Order of two Bloch levels at k = (0, 1/2, 0) in a triclinic lattice with space group P1̄

A particle in the infinite continuum has H = −∇² + V, with

V = 0.1 C₁ + 0.1 C₂ + 0.05 C₃
C₁ = cos x
C₂ = cos y
C₃ = cos(x − z)

The coordinates are the phases bᵢ·r of the cell's reciprocal basis, so ∇² = ∂x² + 0.5∂x∂y + 0.25∂x∂z + 1.25∂y² + 0.75∂y∂z + 1.5∂z², with energies in units of ħ²b₁²/2m. Reciprocal vectors G = (h, j, l) have integer entries, and |G|² = h² + 0.5hj + 0.25hl + 1.25j² + 0.75jl + 1.5l².

At Bloch vector k = (0, 1/2, 0), sector A is even under (x, y, z) → (−x, −y, −z). Sector B is odd under (−x, −y, −z). Bound their lowest levels, E_A and E_B, and Δ = E_B − E_A.

Bounds and percentage ranges are rounded outwards (lower limits down, upper ones up). Percentages and bounds on Δ come from the printed numbers.

Term by term, V ≥ v = −(0.1×1 + 0.1×1 + 0.05×1) = −0.25.

Sector A has symmetrized waves of kinetic energy 0.3125, 1.0625, 1.4375, …, of which ten are needed.

function | kinetic energy t | mean square
f₁ = cos(y/2) | 0.3125 | 1/2
f₂ = cos(x − y/2) | 1.0625 | 1/2
f₃ = cos(y/2 − z) | 1.4375 | 1/2
f₄ = cos(x + y/2) | 1.5625 | 1/2
f₅ = cos(x + y/2 − z) | 2.4375 | 1/2
f₆ = cos(x − y/2 − z) | 2.6875 | 1/2
f₇ = cos(3y/2) | 2.8125 | 1/2
f₈ = cos(x − 3y/2) | 3.0625 | 1/2
f₉ = cos(2x − y/2) | 3.8125 | 1/2
f₁₀ = cos(2x − y/2 − z) | 5.1875 | 1/2

C₁f₁ = (1/2) f₂ + (1/2) f₄
C₂f₁ = (1/2) f₁ + (1/2) f₇
C₃f₁ = (1/2) f₅ + (1/2) f₆
Vf₁ = 0.05 f₁ + 0.05 f₂ + 0.05 f₄ + 0.025 f₅ + 0.025 f₆ + 0.05 f₇
C₁f₂ = (1/2) f₁ + (1/2) f₉
C₂f₂ = (1/2) f₄ + (1/2) f₈
C₃f₂ = (1/2) f₃ + (1/2) f₁₀
Vf₂ = 0.05 f₁ + 0.025 f₃ + 0.05 f₄ + 0.05 f₈ + 0.05 f₉ + 0.025 f₁₀

So f₁ has energy θ = 0.3125 + 0.05 = 0.3625, and squared couplings (after normalization) w₂ = 0.05² = 0.0025, w₄ = 0.05² = 0.0025, w₅ = 0.025² = 0.000625, w₆ = 0.025² = 0.000625 and w₇ = 0.05² = 0.0025. Orthogonal to f₁ and f₂, H ≥ t + v ≥ 1.4375 − 0.25 = 1.1875. So E = 0.3549 is a lower bound if the Schur complement of H − E on f₁ and f₂ is nonnegative. Each other function lowers that by at most the product of its couplings over t + v − E, which leaves 1/2 × [[a, b], [b, c]], with
a = 0.0076 − 0.0025/0.9576 − 0.000625/1.8326 − 0.000625/2.0826 − 0.0025/2.2076 ≥ 0.00321
c = 0.7076 − 0.000625/0.8326 − 0.0025/0.9576 − 0.0025/2.4576 − 0.0025/3.2076 − 0.000625/4.5826 ≥ 0.7023
|b| = |0.05 − 0.0025/0.9576| ≤ 0.04739
As a > 0 and ac ≥ b², E_A ≥ 0.3549. From above, f₁ + u f₂ has energy (0.3625 + 0.1 u + 1.0625 u²)/(1 + u²), and u = −0.071 gives E_A ≤ 0.3590.

Sector B starts at t = 0.3125, 1.0625, 1.4375, …, of which ten are needed.

function | t | mean square
g₁ = sin(y/2) | 0.3125 | 1/2
g₂ = sin(x − y/2) | 1.0625 | 1/2
g₃ = sin(y/2 − z) | 1.4375 | 1/2
g₄ = sin(x + y/2) | 1.5625 | 1/2
g₅ = sin(x + y/2 − z) | 2.4375 | 1/2
g₆ = sin(x − y/2 − z) | 2.6875 | 1/2
g₇ = sin(3y/2) | 2.8125 | 1/2
g₈ = sin(x − 3y/2) | 3.0625 | 1/2
g₉ = sin(2x − y/2) | 3.8125 | 1/2
g₁₀ = sin(2x − y/2 − z) | 5.1875 | 1/2

C₁g₁ = −(1/2) g₂ + (1/2) g₄
C₂g₁ = −(1/2) g₁ + (1/2) g₇
C₃g₁ = (1/2) g₅ − (1/2) g₆
Vg₁ = −0.05 g₁ − 0.05 g₂ + 0.05 g₄ + 0.025 g₅ − 0.025 g₆ + 0.05 g₇
C₁g₂ = −(1/2) g₁ + (1/2) g₉
C₂g₂ = (1/2) g₄ + (1/2) g₈
C₃g₂ = −(1/2) g₃ + (1/2) g₁₀
Vg₂ = −0.05 g₁ − 0.025 g₃ + 0.05 g₄ + 0.05 g₈ + 0.05 g₉ + 0.025 g₁₀

Here θ = 0.3125 − 0.05 = 0.2625, and w₂ = 0.05² = 0.0025, w₄ = 0.05² = 0.0025, w₅ = 0.025² = 0.000625, w₆ = 0.025² = 0.000625 and w₇ = 0.05² = 0.0025. Keeping g₁ and g₂, with E = 0.255 below 1.4375 − 0.25:
a = 0.0075 − 0.0025/1.0575 − 0.000625/1.9325 − 0.000625/2.1825 − 0.0025/2.3075 ≥ 0.00344
c = 0.8075 − 0.000625/0.9325 − 0.0025/1.0575 − 0.0025/2.5575 − 0.0025/3.3075 − 0.000625/4.6825 ≥ 0.80259
|b| = |−0.05 − 0.0025/1.0575| ≤ 0.05237
As a > 0 and ac ≥ b², E_B ≥ 0.255. From above, g₁ + u g₂ has energy (0.2625 − 0.1 u + 1.0625 u²)/(1 + u²), and u = 0.062 gives E_B ≤ 0.2594.

So far −0.104 ≤ Δ ≤ −0.0955, which already puts B lower. Now let P project on a sector's n functions of least kinetic energy, listed above or not. Ritz's upper bound ignores the rest. Schur's lower bound keeps the couplings to them, but lowers V to −0.25 among them. Aronszajn's lowers W = V + 0.25 ≥ 0 to WP(PWP)⁻¹PW, and also bounds the second level, which Temple's inequality needs.

sector | n | Ritz (upper) | Schur | Aronszajn | Temple | (upper − best lower)/splitting | time
A | 1 | 0.3625 | 0.3526 | 0.3529 | 0.3436 | 9.6% | 5 ms
A | 3 | 0.3590 | 0.3549 | 0.3549 | 0.3504 | 4.1% | 4 ms
A | 7 | 0.3569 | 0.3554 | 0.3554 | 0.3524 | 1.5% | 4 ms
A | 16 | 0.3555776 | 0.3555747 | 0.3555747 | 0.3555587 | 0.0029% | 5 ms
A | 36 | 0.35557505 | 0.35557487 | 0.35557487 | 0.35557331 | 0.00018% | 7 ms
B | 1 | 0.2625 | 0.2539 | 0.2543 | 0.2470 | 8.2% | 5 ms
B | 3 | 0.2594 | 0.2550 | 0.2551 | 0.2511 | 4.3% | 4 ms
B | 7 | 0.2570 | 0.2555 | 0.2555 | 0.2529 | 1.5% | 4 ms
B | 16 | 0.2556884 | 0.2556854 | 0.2556854 | 0.2556713 | 0.0030% | 6 ms
B | 36 | 0.25568574 | 0.25568558 | 0.25568558 | 0.25568433 | 0.00016% | 7 ms

Hence −0.09988947 ≤ Δ ≤ −0.09988913, and B is lower. Among all the levels at this k (uncertified), E_A is band 2 and E_B is band 1.

First-order perturbation theory gives Δ = −0.1. Second order gives 0.3625 − 0.0025/0.75 − 0.0025/1.25 − 0.000625/2.125 − 0.000625/2.375 − 0.0025/2.5 ≈ 0.3556094 for A, which is provably too high, by 0.034% to 0.035% of |Δ|. For B it gives 0.2625 − 0.0025/0.75 − 0.0025/1.25 − 0.000625/2.125 − 0.000625/2.375 − 0.0025/2.5 ≈ 0.2556094, which is provably too low, by about 0.076% of |Δ|.

Against E_A ≈ 0.355575, at n = 7 the Ritz value, 0.356857, is 0.001282 too high and the Schur bound, 0.355434, is 0.000141 too low. The omitted part of the state has mean kinetic energy 2.8 and mean potential −0.01 (uncertified), where the bound assumes −0.25. Giving every omitted function the least of their kinetic energies, 2.6875, makes the Schur bound 0.355360, which multiplies its error by 1.5.